Using the spin of an open shell in a 2-RDM bound: 6 electrons in 6 orbitals of BAs at 1.51 Å

BAs, with its nuclei 1.51 Å apart along z. We keep 6 electrons in 6 localized ROHF/def2-SVP orbitals of the triplet, and freeze the other 32. Filled in the mean field: 1 = σ(B–As), 2 = πx(B–As). Half filled: 3 = πy(B–As), 4 = sp(B). Empty: 5 = πx*(B–As), 6 = σ*(B–As).

H = Σ h_pq E_pq + ½ Σ (pq|rs)(E_pq E_rs − δ_qr E_ps), where E_pq = a_p†a_q + b_p†b_q, and a and b annihilate up and down electrons. Our bounds are for this finite model, defined by these rounded integrals, with h_pq = h_qp, (pq|rs) = (qp|rs) = (rs|pq) and all others zero. All energies are in millihartree.
h11 = −2967, h22 = −2155, h33 = −2178, h44 = −2051, h55 = −1913, h66 = −1627, h14 = 130, h16 = −160, h25 = −179, h46 = −28
(11|11) = 595, (11|22) = 422, (11|33) = 429, (11|44) = 376, (11|55) = 404, (11|66) = 468, (22|22) = 377, (22|33) = 344, (22|44) = 306, (22|55) = 358, (22|66) = 367, (33|33) = 383, (33|44) = 316, (33|55) = 336, (33|66) = 372, (44|44) = 518, (44|55) = 375, (44|66) = 342, (55|55) = 389, (55|66) = 369, (66|66) = 418
(12|12) = 69, (13|13) = 71, (14|14) = 31, (15|15) = 25, (16|16) = 72, (23|23) = 18, (24|24) = 12, (25|25) = 86, (26|26) = 23, (34|34) = 15, (35|35) = 10, (36|36) = 23, (45|45) = 38, (46|46) = 21, (56|56) = 30
(11|14) = −66, (11|16) = 51, (11|25) = 46, (11|46) = 5, (22|14) = −30, (22|16) = 10, (22|25) = 5, (22|46) = 13, (33|14) = −28, (33|16) = 15, (33|25) = 13, (33|46) = 12, (44|14) = 28, (44|16) = 64, (44|25) = 99, (44|46) = −45, (55|14) = −5, (55|16) = 43, (55|25) = 48, (55|46) = −2, (66|14) = −40, (66|16) = 34, (66|25) = 23, (66|46) = 6
(12|15) = 19, (12|24) = 4, (12|26) = −4, (12|45) = 23, (12|56) = 40, (13|34) = 6, (13|36) = −2, (14|16) = 7, (14|25) = 19, (14|46) = −8, (15|24) = 11, (15|26) = 19, (15|45) = 19, (15|56) = 15, (16|25) = 60, (16|46) = −19, (24|26) = 7, (24|45) = 19, (24|56) = 4, (25|46) = −20, (26|45) = 6, (26|56) = 1, (34|36) = 7, (45|56) = 15

How cheaply can we narrow the window on the energy E of the lowest triplet, and how much comes from its spin alone? The variational 2-RDM (two-electron reduced density matrix) lower bound, or bootstrap, is a semidefinite program. Its unknowns are the one- and two-body moments (expectation values), and it minimizes ⟨H⟩ under conditions that the true state meets. The moments that it finds, the minimizer, need not be those of any state. They can be taken real, and averaged over spin rotations and the changes of orbitals' signs that leave H unchanged. For an open shell, averaging over rotations makes the program smaller but the bound weaker. We start with the sum rules ⟨N⟩ = 6, ⟨E_pq N⟩ = 6⟨E_pq⟩ and ⟨S²⟩ = 2, and with ⟨O†O⟩ ≥ 0 for every O that removes two electrons (the P condition), adds two (Q) or moves one (G). Our plan from the start is to take the state with Sz = S in place of the average over rotations. In the first step we compare that with some cheap conditions, and then we set a target for the gap. At each later step we try further conditions, going on to larger ones, up to a limit, if none gains much. We shortlist them by their results, and from that list keep the cheapest that meets the target, or else the cheapest that gains at least three quarters as much as the best.

For orbital 1, say, α1 = a1†a1, β1 = b1†b1, α1′ = 1 − α1, n1 = E11, m1 = 2 − n1, q1 = n1 − 1, S1 is its spin, and s1 and d1 project on single and double occupation. A configuration lists the number of electrons in each orbital. The upper bound comes from a trial state, here the lowest triplet eigenvector, at −8898.123. Its main configurations, with their weights rounded down, are 221100 96.3%, 201120 1.7%, 211110 1.0%, 111111 0.43%, 021102 0.08%, 111210 0.07%. Numbers are computed in floating point unless they are called proved. Proved bounds are rounded outwards. Unproved energies and gains can be off by 1 in their last digit, as we round them so that they add up. Working uses the printed numbers, an expectation value given without working uses the unrounded moments, and a 0 may be a small number rounded.

Step 1. P, Q and G give −8905.343, which leaves a gap of 7.220. We show a few of the moments, rounded, in units of 10⁻⁴. We mostly pick ones that differ a lot from the trial state's, or that a test below depends on.
moment | meaning | trial state | minimizer
d5 | πx*(B–As) doubly occupied | 184 | 292
q3 | excess electrons in πy(B–As) | 0 | 351
s3 | πy(B–As) singly occupied | 10000 | 9644
S2·S3 | spin correlation of πx(B–As) and πy(B–As) | 6 | 110
S3·S5 | spin correlation of πy(B–As) and πx*(B–As) | 28 | 107
E52² | a pair from πx(B–As) to πx*(B–As) | −2612 | −2979
E61² | a pair from σ(B–As) to σ*(B–As) | −612 | −953
Against the trial state, the minimizer changes the terms of H that move no electrons by +7.08. Among the others, it saves most on moving a pair from πx(B–As) to πx*(B–As) (−3.16), then a pair from σ(B–As) to σ*(B–As) (−2.45), then two electrons from σ(B–As) and πx(B–As) to πx*(B–As) and σ*(B–As) (−2.30).

In this step we search separately for inequalities that involve the total spin, and reserve up to two numbered tests for them, even if other kinds of test promise more. To find the other numbered tests, we scan thousands of simple inequalities at the minimizer, and pick a few that it breaks, favouring short ones with a large estimated gain. For contrast, we sometimes add one that it meets.

(1) Let T = S3 + S6, the spin of πy(B–As) and σ*(B–As), and R = S − T. They must couple to spin 1, so T·S = ½(S² + T² − R²) is 0 if T² = 0, and otherwise has these ranges: T² = ¾, −½ to 1; T² = 2, −1 to 2. So 4 T² − 3 T·S ≥ 0.
⟨T²⟩ = ⟨¾ s3 + ¾ s6 + 2 S3·S6⟩ = ¾(9644) + ¾(37) + 2(21) ≈ 7303
⟨T·R⟩ = ⟨S1·S3 + S2·S3 + S3·S4 + S3·S5 + S1·S6 + S2·S6 + S4·S6 + S5·S6⟩ = 14 + 110 + 2384 + 107 + (−23) + 9 + 2 + (−22) = 2581
With T·S = T² + T·R, ⟨4 T² − 3 T·S⟩ = ⟨T² − 3 T·R⟩ = 7303 − 3(2581) = −440, which is impossible. The trial state gives 149. Mixing in 440/589 ≈ 75% of the trial state would repair it, so alone it can close at most that much of the gap.

(2) While πy(B–As) holds one electron, the other orbitals have spin ½ or 3/2, to make 1 in all. Then S3·S = ½(S² + S3² − (S − S3)²) is 1 or −½. So S3·S ≤ s3.
⟨S3·S⟩ = ⟨¾ s3 + S1·S3 + S2·S3 + S3·S4 + S3·S5 + S3·S6⟩ = ¾(9644) + 14 + 110 + 2384 + 107 + 21 = 9869
⟨s3 − S3·S⟩ = 9644 − 9869 = −225, which is impossible. The trial state gives 0.1.

(3) The spin of πy(B–As) can couple to πx*(B–As) only while that holds one electron, and S3·S5 is −¾ in a singlet and ¼ in a triplet. So S3·S5 ≤ ¼ s5.
⟨¼ s5 − S3·S5⟩ = ¼(50) − 107 = −94.5, which is impossible. The trial state gives 13.6.

Erdahl's T1 condition is ⟨O†O + OO†⟩ ≥ 0 for any sum O of products of three annihilators. The three-body terms cancel. T2 is like T1, but for products of a creator followed by two annihilators. Braces limit O to some orbitals. Three sets in braces give the orbitals for each of O's three factors. Doublet or quartet limits O to that spin. We can ask that a few orbitals have a positive reduced density matrix, with only the electron numbers and spins that the other orbitals can complete. Its higher moments are new unknowns, shared with any other condition on those orbitals.
A condition's cost is its number of Lagrange multipliers: one for an equation or inequality, and r(r + 1)/2 for each spin block with r rows, which makes 2034 for P, Q and G. Its least eigenvalue is that of its matrix at the current minimizer, in the moments' units, with a row for each distinct product of operators. Its gain is the rise in the bound when we add it and solve again. A density matrix has a row for each allowed state. Higher moments are chosen to make the least eigenvalue as large as possible, even where kept conditions share them.
Instead of averaging over rotations, we can take the member |ψ⟩ of the multiplet with Sz = S. Its up and down moments are then separate unknowns, the sum rules say that N↑ − 4, N↓ − 2 and S₊ = Σ a_p†b_p annihilate it, and each block has one change in Sz instead of one spin.
To search for good orbitals for a type of condition, we estimate the gains of many choices, solve with up to three of the most promising, and list the best. Other candidates may just take the orbitals of a numbered test. In all we solve with 12 conditions, and list 10.
condition | cost | least eigenvalue | gain
(1) alone | 1 | – | 0.569
(2) alone | 1 | – | 1.214
(2) for every choice of orbitals | 6 | – | 1.225
density matrix of {3,5} | 15 | −47 | 0.334
(1) for every choice of orbitals | 15 | – | 0.632
doublet T2 on {2,5}†{3,4}{4,5} | 105 | −119 | 0.647
T1 on {5}{1,3,4}{2,4,5} | 120 | −123 | 1.455
density matrices of {2,3,5}, {2,4,5} and {3,4,5} | 309 | −12 | 2.507
T1 on {1,2,3,4,5} | 875 | −128 | 2.496
P, Q and G for Sz = S | 5772 | – | 6.258
Taking Sz = S gains most in this table, but we put a low cap on the others' cost. Adding all of T1 instead would gain 5.357 at a cost of 2695. As planned, we take Sz = S from now on, and the gap falls to 0.962. We set a target of 0.1.

Step 2. The unit is now 10⁻⁵.
moment | meaning | trial state | minimizer
m2 | holes in πx(B–As) | 5274 | 5632
m1n6 | holes in σ(B–As) times electrons in σ*(B–As) | 842 | 1076
α2 − β2 | spin density of πx(B–As) | 263 | 431
α4 − β4 | spin density of sp(B) | 98427 | 98221
S1·S5 | spin correlation of σ(B–As) and πx*(B–As) | 124 | 156

The negative eigenvalues of the whole T1 matrix, over spin orbitals, add up to −1638 in those units, with most weight on products of the orbitals 126 (12%), 156 (11%), 146 (8%) and 256 (6%). Those of T2 add up to −7574, led by 5†16 (6%), 5†26 (5%), 2†15 (5%) and 1†15 (4%).

(4) The spin of σ*(B–As) can't pair fully with σ(B–As) and πx*(B–As) at once. They have spin j ≤ 1, and its product with a spin ½ is at least −(j + 1)/2. So S6·(S1 + S5) ≥ −s6.
⟨s6 + S1·S6 + S5·S6⟩ = 493 + (−214) + (−216) = 63, so it holds. The trial state gives 106.

(5) The spin of πx*(B–As) can couple to σ(B–As) only while that holds one electron. So S1·S5 ≤ ¼ s1.
⟨¼ s1 − S1·S5⟩ = ¼(544) − 156 = −20, which is impossible. The trial state gives 20.4. So alone it can close at most 20/40.4 ≈ 50% of the gap.

(6) This tests the spins and occupations of σ(B–As), πx*(B–As) and σ*(B–As) with the T1 operators u = b1a5b6, v = a1b5b6 and w = b1a2b6, writing (u,v) for ⟨u†v + vu†⟩.
(u,u) = ⟨β1α5β6 + β1′α5′β6′⟩ = ⟨β1′ − β1′α5 − β1′β6 + α5β6⟩ = 511 − 370 − 353 + 246 = 34
(v,v) = ⟨α1β5β6 + α1′β5′β6′⟩ = ⟨α1′ − α1′β5 − α1′β6 + β5β6⟩ = 365 − 169 − 184 + 88 = 100
(w,w) = ⟨β1α2β6 + β1′α2′β6′⟩ = ⟨β6 + β1′α2′ − β1′β6 − α2′β6⟩ = 384 + 299 − 353 − 220 = 110
(u,v) = ⟨−a1†b5†b1a5⟩ = 106
(u,w) = ⟨−a5†a2β1′ + a5†a2β6⟩ = −13 + (−19) = −32
(v,w) = ⟨−a1†b5†b1a2⟩ = 26
For O = 3u − 2v + w, (O,O) = 9(34) + 4(100) + 110 − 12(106) + 6(−32) − 4(26) = −752, which is impossible. The trial state gives 121.

T2′ extends T2 by letting each of its two squares add its own single annihilators, on any of the same orbitals, to O. Spin-resolved P, Q and G count only the part of O|ψ⟩ whose spin equals its Sz = M ≥ 0. With O′ = [S₊, O] and O″ = [S₊, O′], its squared norm is ⟨O†O⟩ − ⟨O′†O′⟩/(2M + 2) + ⟨O″†O″⟩/(2(2M + 2)(2M + 3)).
We solve with 17 conditions, and list 12. From a long list like this one we also drop some at random, but never the best of all.
condition | cost | least eigenvalue | gain
(5) alone | 1 | – | 0.006
(6) with any coefficients | 6 | −54 | 0.023
T1 on {1}{6}{2,5} | 48 | −63 | 0.029
(4) for every choice of orbitals | 60 | – | 0.000
T2 on {1,3} | 116 | −0.10 | 0.000
T2′ on {1,5}†{5}{1,5} | 162 | −8.3 | 0.000
T2′ on {1,5} | 216 | −8.4 | 0.000
T1 on {6}{2,5}{1,4,6} | 230 | −71 | 0.083
T1 on {1,2,5,6} | 620 | −106 | 0.181
spin-resolved P | 906 | −12 | 0.028
spin-resolved Q | 906 | −9.4 | 0.008
spin-resolved G | 3960 | −28 | 0.142
We keep T1 on {1,2,5,6}, and the gap falls to 0.781.

Step 3. The unit is now 10⁻⁴.
moment | meaning | trial state | minimizer
s3 | πy(B–As) singly occupied | 10000 | 9985
m1n6 | holes in σ(B–As) times electrons in σ*(B–As) | 84 | 104
α2 − β2 | spin density of πx(B–As) | 26 | 47
α4 − β4 | spin density of sp(B) | 9843 | 9826
E61² | a pair from σ(B–As) to σ*(B–As) | −612 | −718

The negative eigenvalues of T1 add up to −121, led by 126 (15%), 146 (11%), 156 (10%) and 245 (7%). Those of T2 add up to −568, led by 5†16 (7%), 5†26 (5%), 2†16 (5%) and 2†15 (4%).

(7) This tests the amplitude for moving a pair from πx*(B–As) to σ*(B–As) with the T1 operators u = a1a6b6, v = a2a5b6, w = a1a5b5 and x = a4a6b6.
(u,u) = ⟨α1α6β6 + α1′α6′β6′⟩ = ⟨α1′ − α1′α6 − α1′β6 + α6β6⟩ = 4
(v,v) = ⟨α2α5β6 + α2′α5′β6′⟩ = ⟨α2′ − α2′α5 − α2′β6 + α5β6⟩ = 10
(w,w) = ⟨α1α5β5 + α1′α5′β5′⟩ = ⟨α1′ − α1′α5 − α1′β5 + α5β5⟩ = 196
(x,x) = ⟨α4α6β6 + α4′α6′β6′⟩ = ⟨1 − α4 − α6 − β6 + α4α6 + α4β6 + α6β6⟩ = 88
(u,v) = ⟨a1†a6†a5a2⟩ = −5
(u,w) = ⟨a6†b6†b5a5⟩ = 24
(u,x) = ⟨−a4†a1 + a4†a1α6 + a4†a1β6⟩ = 18
(v,w) = ⟨a2†b6†b5a1⟩ = −34
(v,x) = ⟨a4†a6†a5a2⟩ = −13
(w,x) = 0
For O = 5u − 2v − w − x, (O,O) = 25(4) + 4(10) + 196 + 88 − 20(−5) − 10(24) − 10(18) + 4(−34) + 4(−13) + 2(0) = −84, which is impossible. The trial state gives 48. So alone it can close at most 84/132 ≈ 64% of the gap.

We solve with 14 conditions, and list 10.
condition | cost | least eigenvalue | gain
(7) alone | 1 | – | 0.025
(7) with any coefficients | 10 | −2.8 | 0.028
T2 on {1,3} | 116 | −0.01 | 0.000
T2′ on {1,3} | 216 | −0.01 | 0.000
T1 on {1,2,4,6} | 620 | −5.6 | 0.120
T1 on {1,2}{2,4}{1,5,6} | 758 | −6.0 | 0.211
T2′ on {1,5,6}†{1}{1,5,6} | 798 | −1.5 | 0.006
spin-resolved Q | 906 | −0.79 | 0.009
spin-resolved P | 906 | −1.2 | 0.031
spin-resolved G | 3960 | −2.6 | 0.104
We keep T1 on {1,2}{2,4}{1,5,6}, and the gap falls to 0.570.

Step 4.
moment | meaning | trial state | minimizer
s3 | πy(B–As) singly occupied | 10000 | 9981
m2n5 | holes in πx(B–As) times electrons in πx*(B–As) | 877 | 911
α2 − β2 | spin density of πx(B–As) | 26 | 47
α3 − β3 | spin density of πy(B–As) | 10000 | 9979
E61² | a pair from σ(B–As) to σ*(B–As) | −612 | −677
Against the trial state, the minimizer changes the terms of H that move no electrons by +1.09. Among the others, it saves most on moving a pair from σ(B–As) to σ*(B–As) (−0.47), then a pair from πx(B–As) to πx*(B–As) (−0.27), then two electrons from σ(B–As) and πx(B–As) to πx*(B–As) and σ*(B–As) (−0.25).

The negative eigenvalues of T1 add up to −68, led by 146 (12%), 156 (12%), 126 (7%) and 246 (7%). Those of T2 add up to −333, led by 5†16 (6%), 2†15 (5%), 5†26 (5%) and 2†16 (5%).

(8) This tests the amplitude for moving two electrons from πx(B–As) and sp(B) to πx*(B–As) and σ*(B–As) with the T1 operators u = b1a5a6, v = a2a5b5, w = a1b5a6 and x = b1a2a4.
(u,u) = ⟨β1α5α6 + β1′α5′α6′⟩ = ⟨β1′ − β1′α5 − β1′α6 + α5α6⟩ = 12
(v,v) = ⟨α2α5β5 + α2′α5′β5′⟩ = ⟨α2′ − α2′α5 − α2′β5 + α5β5⟩ = 9
(w,w) = ⟨α1β5α6 + α1′β5′α6′⟩ = ⟨α1′ − α1′β5 − α1′α6 + β5α6⟩ = 12
(x,x) = ⟨β1α2α4 + β1′α2′α4′⟩ = ⟨α4 + β1′α2′ − β1′α4 − α2′α4⟩ = 9648
(u,v) = ⟨−a6†b1†b5a2⟩ = 1
(u,w) = ⟨−a1†b5†b1a5⟩ = 9
(u,x) = ⟨a5†a6†a4a2⟩ = 239
(v,w) = ⟨−a1†a6†a5a2⟩ = 6
(v,x) = ⟨a5†b5†b1a4⟩ = −231
(w,x) = 0
For O = 20u − 18v − 6w − x, (O,O) = 400(12) + 324(9) + 36(12) + 9648 − 720(1) − 240(9) − 40(239) + 216(6) + 36(−231) + 12(0) = −1664, which is impossible. The trial state gives 717. So alone it can close at most 1664/2381 ≈ 70% of the gap.

The Brillouin conditions are ⟨[H, E_pq]⟩ = 0, which holds in any eigenstate.
We solve with 15 conditions, and list 12.
condition | cost | least eigenvalue | gain
(8) alone | 1 | – | 0.027
Brillouin conditions | 15 | – | 0.000
T2 on {1,2} | 116 | 10 | 0.000
density matrix of {1,4,6} | 205 | – | 0.068
density matrices of {1,4,5}, {1,4,6} and {1,5,6} | 615 | – | 0.139
T1 on {1,2,4,6} | 620 | −1.9 | 0.017
T1 on {1,4,5,6} | 620 | −2.3 | 0.046
T1 on {2,5}{1,4,6}{1,4,6} | 642 | −4.9 | 0.219
T1 on {1,2}{2,5}{4,5,6} | 758 | −3.4 | 0.073
spin-resolved P | 906 | −0.38 | 0.003
spin-resolved Q | 906 | −0.72 | 0.007
spin-resolved G | 3960 | −2.2 | 0.063
The last addition has cut the gain of T1 on {1,2,4,6} from 0.120 to 0.017. We keep T1 on {2,5}{1,4,6}{1,4,6}, and the gap falls to 0.351.

Step 5.
moment | meaning | trial state | minimizer
s3 | πy(B–As) singly occupied | 10000 | 9986
n5n6 | electrons in πx*(B–As) times electrons in σ*(B–As) | 54 | 63
α2 − β2 | spin density of πx(B–As) | 26 | 39
α3 − β3 | spin density of πy(B–As) | 10000 | 9984
E52² | a pair from πx(B–As) to πx*(B–As) | −2612 | −2649

The negative eigenvalues of T1 add up to −33, led by 146 (14%), 255 (8%), 155 (8%) and 225 (7%). Those of T2 add up to −200, led by 5†16 (7%), 2†16 (6%), 5†25 (5%) and 2†15 (5%).

(9) This tests the amplitude for moving two electrons from πx(B–As) and σ*(B–As) to sp(B) and πx*(B–As) with the T2 operators u = b5†a1a6, v = b6†a2a6, w = b2†a1a4 and x = b5†a4a6.
(u,u) = ⟨α1β5′α6 + α1′β5α6′⟩ = ⟨α6 + α1′β5 − α1′α6 − β5α6⟩ = 44 + 15 − 29 − 22 = 8
(v,v) = ⟨α2α6β6′ + α2′α6′β6⟩ = ⟨α6 − α2′α6 + α2′β6 − α6β6⟩ = 44 − 17 + 19 − 14 = 32
(w,w) = ⟨α1β2′α4 + α1′β2α4′⟩ = ⟨α1′ − α1′β2′ − α1′α4 + β2′α4⟩ = 34 − 22 − 34 + 224 = 202
(x,x) = ⟨α4β5′α6 + α4′β5α6′⟩ = ⟨β5 − α4β5 + α4α6 − β5α6⟩ = 216 − 206 + 34 − 22 = 22
(u,v) = ⟨−a1†b6†b5a2⟩ = 10
(u,w) = ⟨−a4†b5†b2a6⟩ = 34
(u,x) = ⟨−a4†a1β5 + a4†a1α6⟩ = −4 + 15 = 11
(v,w) = 0
(v,x) = ⟨−a4†b6†b5a2⟩ = 7
(w,x) = ⟨a6†b2†b5a1⟩ = 35
For O = 7u − 2v − w − x, (O,O) = 49(8) + 4(32) + 202 + 22 − 28(10) − 14(34) − 14(11) + 4(0) + 4(7) + 2(35) = −68, which is impossible. The trial state gives 67.

We solve with 23 conditions, and list 12.
condition | cost | least eigenvalue | gain
(9) with any coefficients | 10 | −1.3 | 0.009
T2 on {1,2} | 116 | 9.4 | 0.000
density matrix of {1,4,6} | 205 | – | 0.031
T2′ on {1,2} | 216 | 7.6 | 0.000
T1 on {5,6}{1,2,4}{1,2,4} | 642 | −2.4 | 0.041
spin-resolved Q | 906 | −0.09 | 0.002
spin-resolved P | 906 | −0.22 | 0.001
T2 on {1,4,6} | 1422 | −0.38 | 0.001
T1 on {1,2,4}{4,5,6}{1,2,5,6} | 2272 | −3.2 | 0.173
T1 on {1,2,4,5,6} | 2660 | −3.8 | 0.211
spin-resolved G | 3960 | −1.1 | 0.036
T2 on {1,2,5,6}†{5,6}{1,2,5} | 4580 | −0.65 | 0.002
We keep T1 on {1,2,4}{4,5,6}{1,2,5,6}, and the gap falls to 0.178.

Step 6. The unit is now 10⁻⁵.
moment | meaning | trial state | minimizer
q3 | excess electrons in πy(B–As) | 0 | 50
s3 | πy(B–As) singly occupied | 100000 | 99913
α2 − β2 | spin density of πx(B–As) | 263 | 336
α3 − β3 | spin density of πy(B–As) | 99999 | 99902
E61E52 | electrons from σ(B–As) to σ*(B–As) and from πx(B–As) to πx*(B–As) | −11412 | −11663

The negative eigenvalues of T1 add up to −74, led by 155 (15%), 226 (9%), 256 (8%) and 125 (8%). Those of T2 add up to −848, led by 2†15 (6%), 5†26 (6%), 5†25 (6%) and 1†15 (4%).

We solve with 10 conditions, and list 9.
condition | cost | least eigenvalue | gain
T1 on {1,2,4,5} | 620 | −0.52 | 0.000
density matrices of {1,2,3}, {1,2,4}, {1,2,5} and {1,2,6} | 820 | – | 0.008
spin-resolved Q | 906 | −1.2 | 0.003
spin-resolved P | 906 | −0.59 | 0.000
spin-resolved G | 3960 | −5.8 | 0.013
all of T1 | 8610 | −12 | 0.048
T2′ on {1,2,5,6} | 9912 | −10 | 0.014
T2 on {1,2,5,6}†{1,2,5}{4,5,6} | 11156 | −14 | 0.042
T2 on {1,2,4,5,6}†{1,2,5,6}{2,4,5,6} | 29940 | −39 | 0.126
We keep T2 on {1,2,4,5,6}†{1,2,5,6}{2,4,5,6}, and the gap falls to 0.052.

That meets the target. All three spin-resolved conditions, in place of our additions, would leave 0.794. Leaving out each addition in turn would lose 0.000, 0.000, 0.001, 0.001 and 0.126. So T1 on {1,2,4}{4,5,6}{1,2,5,6}, the costliest that the target can spare, could now be dropped, which would save 2272 and leave a gap of 0.053. For comparison, P, Q and G for Sz = S would leave 0.130 with all of T1 at a cost of 8610, or 0.006 with all of T2′ at a cost of 109632.

For the conditions that we kept, the Lagrange multipliers write H as a constant plus terms with nonnegative expectation values (a sum-of-squares certificate, too long to print). Rounding them and the trial state, checking in exact arithmetic and rounding the result outwards proves −8898.175 ≤ E ≤ −8898.122.
Evaluating the certificate in the trial state shows where the remaining gap is, rounded so as to add up: 0.001 in P, 0.005 in Q, 0.024 in G, 0.002 in T1 on {2,5}{1,4,6}{1,4,6}, 0.001 in T1 on {1,2,4}{4,5,6}{1,2,5,6} and 0.019 in T2 on {1,2,4,5,6}†{1,2,5,6}{2,4,5,6}. The other conditions have under 0.001 each.